A Peierls distortion of the spinless t–V model on the dimerized chain at n = 1/2

Spinless fermions move on an infinite one-dimensional lattice with sites A, B, C and D in each cell. Each cell's bonds, with the far end's cell offset in brackets, are of two types:
  α (strong): A–B, C–D, with t = 1, V = 1
  β (weak): B–C, D–A(1), with t = 0.8, V = 0.8
Each site has two bonds.

  H = Σ_bonds [−t T_ij + V q_i q_j],

with T_ij = c†_i c_j + h.c. and q_i = n_i − ½. There are n = 1/2 fermions per site, or 2 per cell, and e is the ground-state energy per site. A static distortion multiplies t by 1 + u on B–C, and by 1 − u on D–A(1), at an elastic cost Ku² per site, with |u| ≤ 1. For which K does the minimum of Φ = e(u) + Ku² provably lie at u ≠ 0, and where?

Bounds on e, Φ and |u| are rounded outwards (lower ones down, upper ones up), and the limits on K down. Gaps come from the printed numbers.

Lower bounds come from Anderson's argument. In a symmetry-averaged state equivalent terms have equal means, so one cell of H has the same mean as any cluster operator h with the same total coefficient for each type of term. That mean is at least the lowest level of h over all particle numbers. All sites are equivalent. At u ≠ 0 only the symmetries that keep the distortion count, so some types split. The coefficients are optimized on the sites B0 C0 D0 A1 B1 C1, and then on A0 B0 C0 D0 A1 B1 C1 D1 A2 B2 C2 D2 A3, in 2 s a point. Sites are named by position, so B1 is site B of cell 1. Upper bounds are from matrix-product states of bond dimension up to 50. The gap between the two is given relative to the energy 0.6968 that the undistorted trial state gains over uncorrelated sites, filled at random. These have energy 0.

At u = 0, with sites numbered from 1 as listed, the coefficients on six sites round to
  h = −2(T_23 + T_45)/2 − 0.6(T_12 + T_56)/2 − T_34 + 2(q_2 q_3 + q_4 q_5)/2 + 0.65(q_1 q_2 + q_5 q_6)/2 + 0.95 q_3 q_4.
With 0, 1, 2, … fermions the lowest levels are about 0.90, −1.62, −2.79, −2.881, −2.79, −1.62, 0.90. The proved minimum gives e ≥ −2.8810/4 ≥ −0.7203.

At u = 0.5, the coefficients on six sites round to
  h = −2(T_23 + T_45)/2 − 1.2(T_12 + T_56)/2 − 0.4 T_34 + 2(q_2 q_3 + q_4 q_5)/2 + 0.8(q_1 q_2 + q_5 q_6)/2 + 0.8 q_3 q_4.
The levels are about 0.90, −1.21, −2.81, −2.940, −2.81, −1.21, 0.90. The proved minimum gives e ≥ −2.9397/4 ≥ −0.7350.

The table's other lower bounds, including all those on 13 sites, come from separate certificates that are not shown. Unless stated otherwise, what follows uses the better lower bound in each row.
u | lower bound, 6 sites | lower bound, 13 sites | upper bound | gap
0 | −0.7203 | −0.6982 | −0.6968 | 0.20%
0.1 | −0.7245 | −0.6986 | – | –
0.2 | −0.7266 | −0.6999 | −0.6986 | 0.19%
0.3 | −0.7291 | −0.7020 | −0.7010 | 0.14%
0.4 | −0.7319 | −0.7051 | −0.7043 | 0.11%
0.5 | −0.7350 | −0.7092 | −0.7086 | 0.086%
0.6 | −0.7383 | −0.7144 | −0.7140 | 0.057%
0.8 | −0.7459 | −0.7284 | −0.7282 | 0.029%
1 | −0.7545 | −0.7475 | – | –

The lattice distorts if some trial state has Φ below the lower bound at u = 0:
  u = 0.2: (−0.6982 + 0.6986)/0.2² proves it for K < 0.010
  u = 0.3: (−0.6982 + 0.7010)/0.3² proves it for K < 0.031
  u = 0.4: (−0.6982 + 0.7043)/0.4² proves it for K < 0.038
  u = 0.5: (−0.6982 + 0.7086)/0.5² proves it for K < 0.041
  u = 0.6: (−0.6982 + 0.7140)/0.6² proves it for K < 0.043
  u = 0.8: (−0.6982 + 0.7282)/0.8² proves it for K < 0.046
So u ≠ 0 for every K < 0.046. The bound from six sites would reach K < 0.012. If the trial energy at u = 0 were exact, the limit would be 0.049.

A symmetry reverses u, and e is concave in u since H is linear in it. So between grid points e lies above the chords of the lower bounds. At K = 0.038 the best trial state has Φ ≤ −0.7282 + 0.038 × 0.8² ≤ −0.7038.
range of u | slope of the chord | Φ is at least | verdict
0 to 0.1 | −0.004 | −0.6984 | excluded
0.1 to 0.2 | −0.013 | −0.6985 | excluded
0.2 to 0.3 | −0.021 | −0.6987 | excluded
0.3 to 0.4 | −0.031 | −0.6991 | excluded
0.4 to 0.5 | −0.041 | −0.6997 | excluded
0.5 to 0.6 | −0.052 | −0.7008 | excluded
0.6 to 0.8 | −0.07 | −0.7041 | possible
0.8 to 1 | −0.0955 | −0.7095 | possible
Solving for the crossings, and rounding outwards, leaves 0.77 ≤ |u| ≤ 1.

At K = 0.026, u = 0.8 gives Φ ≤ −0.7115, which leaves 0.79 ≤ |u| ≤ 1. At K = 0.08, u = 0 gives Φ ≤ −0.6968, which leaves |u| ≤ 0.2. At K = 0.2, u = 0 gives Φ ≤ −0.6968, which leaves |u| ≤ 0.1.